Two strictly correlated electrons in a spherical harmonic dot

In continuous three-dimensional space, two electrons have the angle-averaged density ρ of oscillator orbitals of unit length. By radial nodes and angular momentum, the occupations are 1 in (0, 0) and 1 in (0, 2). Pairs at distance d repel with w = 1/d. V is the least mean repulsion of any plan, a joint distribution of the two positions with density ρ.

Bounds on the repulsion are rounded outwards (lower ones down, upper ones up). Percentages come from the printed numbers, and the most that a wavefunction can save is rounded up.

The distance is at most r₁ + r₂, with equality on opposite sides of the centre. Its mean is therefore at most ∫rρ ≈ 1·1.128 + 1·1.805 = 2.933, and as w is falling and convex, V ≥ w(∫rρ) ≥ 0.340. Placing the second electron at −r₁ gives V ≤ ∫ρ/(4r) ≤ 0.433. Convexity also makes it best to match small radii with large ones, since swapping partners brings two distances closer together whenever one pair has both larger radii. With N(r) the mean number within r, the optimal plan has N(r₁) = t and N(r₂) = 2 − t, for t uniform in (0, 1). The two radii meet at r = 1.45.

To bound its energy, cut t into K equal slices. Since w is convex, a pair's mean repulsion in a slice is at least w at its mean distance (Jensen), and at most the chord of w there, drawn across all distances that the positions' ranges allow (w at the least, if they are unbounded). For K = 5, with the chords from unrounded radii:
t | inner radius | outer radius | mean distance | repulsion ≥ | ≤
0 to 0.2 | 0 to 0.702 | 2.25 to ∞ | 0.511 + 2.54 | 0.327 | 0.445
0.2 to 0.4 | 0.702 to 0.934 | 1.98 to 2.25 | 0.824 + 2.10 | 0.341 | 0.345
0.4 to 0.6 | 0.934 to 1.12 | 1.78 to 1.98 | 1.03 + 1.87 | 0.344 | 0.347
0.6 to 0.8 | 1.12 to 1.29 | 1.61 to 1.78 | 1.205 + 1.691 | 0.345 | 0.347
0.8 to 1 | 1.29 to 1.45 | 1.45 to 1.61 | 1.367 + 1.527 | 0.345 | 0.347

Averaging over the slices, with the last upper bound standing for V in gap/V:
K | V ≥ | V ≤ | gap/V | time
1 | 0.340 | 0.692 | 103% | <0.01 s
2 | 0.340 | 0.444 | 30% | <0.01 s
5 | 0.3404 | 0.3662 | 7.6% | 0.01 s
20 | 0.3410 | 0.3444 | 1.0% | 0.05 s
100 | 0.34108 | 0.34146 | 0.11% | 0.2 s
500 | 0.341084 | 0.341131 | 0.014% | 0.7 s

The dual certificate is the Kantorovich potential u, with u′(r) = w′(r + f), where f is the partner's radius, and u(∞) = 0. Then u(r₁) + u(r₂) − w(d) is greatest on the plan, where it equals 0.657, so V = ∫ρu − 0.657. Uncertified values:
r | N(r) | f | w(r + f) | u(r) | u(f)
0.24 | 0.010 | 3.05 | 0.304 | 0.638 | 0.323
0.42 | 0.050 | 2.665 | 0.324 | 0.620 | 0.360
0.63 | 0.152 | 2.343 | 0.336 | 0.597 | 0.395
0.83 | 0.303 | 2.09 | 0.342 | 0.574 | 0.424
0.98 | 0.447 | 1.93 | 0.344 | 0.557 | 0.444
1.1 | 0.577 | 1.80 | 0.345 | 0.542 | 0.459
1.2 | 0.694 | 1.70 | 0.345 | 0.531 | 0.471
1.4 | 0.941 | 1.49 | 0.346 | 0.507 | 0.495
1.5 | 1.067 | 1.39 | 0.346 | 0.495 | 0.507
1.7 | 1.312 | 1.20 | 0.345 | 0.471 | 0.531
2 | 1.621 | 0.912 | 0.343 | 0.435 | 0.565
2.3 | 1.828 | 0.662 | 0.338 | 0.400 | 0.594

Two independent electrons with this density would repel by half the Hartree energy, 0.6109. Keeping one inside r = 1.45 and one outside, at random angles, gives the outer one's ⟨1/r⟩ = 0.5311, which gains 30% of the possible saving. No wavefunction with this density can save more than 44.2% of the 0.6109.